Density-matrix bounds for SnBr₂ as the Sn–Br1 bond stretches, (6e, 6o)

The model geometry is C2v, with these bond lengths in Å: each Sn–Br 2.54. Angle: Br1–Sn–Br2 100°. From there Sn–Br1 is set to r = 2.2, 2.54, 3, 3.7, 4.3, 5.1 and 6.3 Å, the pieces moving rigidly. At each point H is the Coulomb Hamiltonian of 6 electrons in the 6 natural orbitals of a ¹A′ CASSCF/def2-SVP (core potential on Sn) solution, with 43 inner orbitals (30 a′, 13 a″) kept full. This finite model is defined by its integrals in double precision, and its lower bounds say nothing about the continuum.

Orbitals at 2.54 Å (Cs labels; main atomic weights):
1 (a′): σ(Sn–Br); Br 4p 67%, Sn 5s 21%
2 (a′): σ(Sn–Br); Br 4p 81%, Sn 5p 16%
3 (a′): on Sn; Sn 5s 66%, Sn 5p 23%
4 (a″): Sn 5pπ
5 (a′): σ*(Sn–Br); Sn 5p 48%, Br 4p 24%, non-valence 18%
6 (a′): σ*(Sn–Br); Sn 5p 54%, Br 4p 19%, non-valence 24%

E(r) is H's lowest singlet eigenvalue, in millihartree (mEh) from −5357.670 hartree. The correlation energy will mean its depth below the restricted Hartree–Fock solution of H that is reached from Φ, the closed-shell determinant of these orbitals with most weight in that state. How do the lower bounds hold up along this path, and do MP2 or coupled cluster fall below them?

Energy bounds are rounded outwards (lower ones down, upper ones up), and MP2, CCSD and CCSD(T) energies towards E. The bounds' gaps, and the percentages that follow, come from the printed numbers.

⟨H⟩ is linear in the one- and two-electron density matrices (the moments), so its minimum under conditions that every state obeys is a lower bound, here certified in interval arithmetic. The minimizing moments are called the optimum. With annihilators a, occupations n = a†a and their total N, ⟨B†B⟩ ≥ 0 for any linear combination B of monomials aa (D), a†a† (Q) or a†a (G). For aaa (T1) or a†aa (T2), the three-electron terms cancel in ⟨B†B + BB†⟩ ≥ 0. The moments are spin-invariant, and obey the sum rules ⟨X(N − 6)⟩ = ⟨XS_z⟩ = 0 for X = 1 or a†a.

Full CI gives the trial state Ψ (¹A′), which is numerically exact, so the gaps below are the lower bounds' own slack.
r | natural occupations | weight of Φ | correlation energy | E ≤
2.2 Å | 1.99 1.98 1.94 0.05 0.02 0.01 | 0.96 | 30.9 | 6.672
2.54 Å | 1.98 1.98 1.94 0.05 0.02 0.02 | 0.95 | 33.6 | −33.961
3 Å | 1.98 1.97 1.94 0.05 0.04 0.02 | 0.94 | 37.8 | −14.383
3.7 Å | 1.98 1.95 1.88 0.12 0.04 0.02 | 0.91 | 46.7 | 34.484
4.3 Å | 1.98 1.95 1.63 0.37 0.04 0.02 | 0.79 | 65.6 | 60.861
5.1 Å | 1.99 1.95 1.23 0.77 0.04 0.02 | 0.60 | 98.1 | 71.045
6.3 Å | 1.99 1.95 1.03 0.97 0.04 0.02 | 0.50 | 127 | 72.568

Lower bounds, with each gap as a share of the correlation energy:
r | DQ | DQG | DQG+T1 | DQG+T1+T2
2.2 Å | −14.0 (67%) | 5.258 (4.6%) | 6.480 (0.62%) | 6.667 (0.016%)
2.54 Å | −61.8 (83%) | −36.23 (6.8%) | −34.422 (1.4%) | −33.974 (0.039%)
3 Å | −45.3 (82%) | −17.07 (7.1%) | −15.014 (1.7%) | −14.403 (0.053%)
3.7 Å | 1.0 (72%) | 31.64 (6.1%) | 33.676 (1.7%) | 34.455 (0.062%)
4.3 Å | 23.7 (57%) | 57.72 (4.8%) | 59.916 (1.4%) | 60.826 (0.053%)
5.1 Å | 32.4 (39%) | 67.48 (3.6%) | 69.925 (1.1%) | 71.017 (0.029%)
6.3 Å | 34.4 (30%) | 68.21 (3.4%) | 71.054 (1.2%) | 72.549 (0.015%)
mean seconds | 0.06 | 0.1 | 0.2 | 0.8

Next is the DQG optimum, uncertified. An eigenvalue is the least value of a condition's mean square over B with coefficients of norm 1 (– if above −10⁻⁵).
r | DQG gap | largest difference from Ψ's occupations | T1 eigenvalue | T2 eigenvalue | gap closed by T1
2.2 Å | 1.414 | 0.0033 | −0.0031 | −0.0049 | 86%
2.54 Å | 2.269 | 0.0078 | −0.0043 | −0.0083 | 80%
3 Å | 2.687 | 0.010 | −0.0058 | −0.011 | 77%
3.7 Å | 2.844 | 0.011 | −0.0060 | −0.011 | 72%
4.3 Å | 3.141 | 0.0092 | −0.0089 | −0.013 | 70%
5.1 Å | 3.565 | 0.014 | −0.013 | −0.019 | 69%
6.3 Å | 4.358 | 0.010 | −0.011 | −0.019 | 65%

At 2.54 Å, Ψ has the leading weights |222000⟩ 0.954, |220200⟩ 0.024, |112011⟩ 0.0066 (digits are occupations of that point's natural orbitals, in order). The DQG optimum violates T1, for example on orbitals 1 [σ(Sn–Br)], 3 [on Sn], 4 [Sn 5pπ] and 6 [σ*(Sn–Br)]. Take B₁ = a₆↑a₄↑a₁↓ and B₂ = a₆↑a₄↑a₃↓ (braces are anticommutators).
rounded mean of | Ψ | DQG
{B₁†, B₁} = n₁↓n₄↑n₆↑ + (1−n₁↓)(1−n₄↑)(1−n₆↑) = 1 − n₁↓ − n₄↑ − n₆↑ + n₁↓n₄↑ + n₁↓n₆↑ + n₄↑n₆↑ | 0.0045 | 0.0051
{B₂†, B₂} = n₃↓n₄↑n₆↑ + (1−n₃↓)(1−n₄↑)(1−n₆↑) | 0.0021 | 0.0019
{B₁†, B₂} = [n₄↑n₆↑ − (1−n₄↑)(1−n₆↑)]a†₁↓a₃↓ = −(1 − n₄↑ − n₆↑)a†₁↓a₃↓ | 0.0021 | 0.0045
In the last column the cross term's size exceeds the Cauchy–Schwarz limit √(0.0051×0.0019) = 0.0031. For B = B₁ − B₂, ⟨B†B + BB†⟩ = 0.0051 + 0.0019 − 2×0.0045 = −0.0020, against 0.0024 in Ψ. Alone, this 2×2 block gives E ≥ −36.19, closing 1.8% of the gap.

That optimum also violates T2, for example on orbitals 2 [σ(Sn–Br)], 3 [on Sn] and 6 [σ*(Sn–Br)]. Take B₁ = a†₆↓a₃↑a₂↑ and B₂ = a†₃↓a₆↑a₂↑.
rounded mean of | Ψ | DQG
{B₁†, B₁} = n₂↑n₃↑(1−n₆↓) + (1−n₂↑)(1−n₃↑)n₆↓ = n₆↓ + n₂↑n₃↑ − n₂↑n₆↓ − n₃↑n₆↓ | 0.9592 | 0.9632
{B₂†, B₂} = n₂↑(1−n₃↓)n₆↑ + (1−n₂↑)n₃↓(1−n₆↑) | 0.0047 | −0.0002
{B₁†, B₂} = −[n₂↑ + (1−n₂↑)]a†₃↑a†₃↓a₆↓a₆↑ = −a†₃↑a†₃↓a₆↓a₆↑ | 0.0395 | 0.0389
The last column's −0.0002 for B₂ is already impossible, and the cross term makes it worse. For B = B₁ − 15B₂, ⟨B†B + BB†⟩ = 0.9632 − 225×0.0002 − 30×0.0389 = −0.2488, against 0.8317 in Ψ. Alone, this 2×2 block gains next to nothing.

At 6.3 Å, where the DQG gap is largest in mEh, Ψ has the leading weights |222000⟩ 0.498, |220200⟩ 0.469, |202020⟩ 0.0096. The DQG optimum violates T2, for example on orbitals 2 [on Sn], 3 [σ(Sn–Br1)], 4 [σ*(Sn–Br1)] and 6 [σ*(Sn–Br2)]. Take B₁ = a†₆↑a₄↑a₂↑ and B₂ = a†₂↓a₃↓a₂↑.
rounded mean of | Ψ | DQG
{B₁†, B₁} = n₂↑n₄↑(1−n₆↑) + (1−n₂↑)(1−n₄↑)n₆↑ = n₆↑ + n₂↑n₄↑ − n₂↑n₆↑ − n₄↑n₆↑ | 0.474 | 0.474
{B₂†, B₂} = n₂↑(1−n₂↓)n₃↓ + (1−n₂↑)n₂↓(1−n₃↓) | 0.003 | 0.000
{B₁†, B₂} = [n₂↑ + (1−n₂↑)]a†₂↓a†₄↑a₆↑a₃↓ = a†₂↓a†₄↑a₆↑a₃↓ | 0.021 | 0.040
In the last column B₂ has a mean square of about zero, which by Cauchy–Schwarz leaves no room for such a cross term. For B = B₁ − 8B₂, ⟨B†B + BB†⟩ = 0.474 + 64×0.000 − 16×0.040 = −0.166, against 0.330 in Ψ. Alone, this 2×2 block gives E ≥ 68.34, closing 3.0% of the gap.

That optimum also violates T1, for example on orbitals 2 [on Sn], 5 [Sn 5pπ] and 6 [σ*(Sn–Br2)]. For B = a₆↑a₅↓a₂↑, {B†, B} = n₂↑n₅↓n₆↑ + (1−n₂↑)(1−n₅↓)(1−n₆↑) = 1 − n₂↑ − n₅↓ − n₆↑ + n₂↑n₅↓ + n₂↑n₆↑ + n₅↓n₆↑ has the mean 0.001 in Ψ, but −0.002 in that optimum. Alone, this inequality gives E ≥ 68.30, closing 2.1% of the gap.

MP2, CCSD (iterated from the CISD amplitudes) and CCSD(T) are floating-point values for the same H, on the restricted Hartree–Fock solution that Φ relaxes to. A value below a lower bound is marked with the first rung that shows it. Unmarked values lie above E.
r | HOMO–LUMO gap (hartree) | MP2 | CCSD | CCSD(T)
2.2 Å | 0.45 | 18.6 | 6.729 | 6.696
2.54 Å | 0.44 | −21.5 | −33.845 | −33.913
3 Å | 0.41 | −0.2 | −14.218 | −14.322
3.7 Å | 0.31 | 53.1 | 34.70 | 34.521
4.3 Å | 0.21 | 90.4 | 61.13 | 60.62 < DQG+T1+T2
5.1 Å | 0.14 | 117.6 | 71.244 | 69.27 < DQG+T1
6.3 Å | 0.09 | 119.3 | 72.526 < DQG+T1+T2 | 69.4 < DQG+T1
CCSD(T) is below this H's exact energy at 4.3 Å, 5.1 Å and 6.3 Å, at 6.3 Å by at least 72.549 − 69.4 = 3.149 mEh (2.5% of the correlation energy). CCSD is below this H's exact energy at 6.3 Å, by at least 72.549 − 72.526 = 0.023 mEh (0.018% of the correlation energy).

One point's lower bound and another's upper bound enclose E(6.3 Å) − E(2.54 Å), which the trial energies put at 106.529.
conditions | at least | at most | width over that
DQG | 68.21 − (−33.961) = 102.171 | 72.568 − (−36.23) = 108.798 | 6.2%
DQG+T1 | 71.054 − (−33.961) = 105.015 | 72.568 − (−34.422) = 106.99 | 1.9%
DQG+T1+T2 | 72.549 − (−33.961) = 106.51 | 72.568 − (−33.974) = 106.542 | 0.030%
DQG proves that 2.54 Å is the lowest of these points in this orbital space, whereas DQ cannot rule out 3 Å.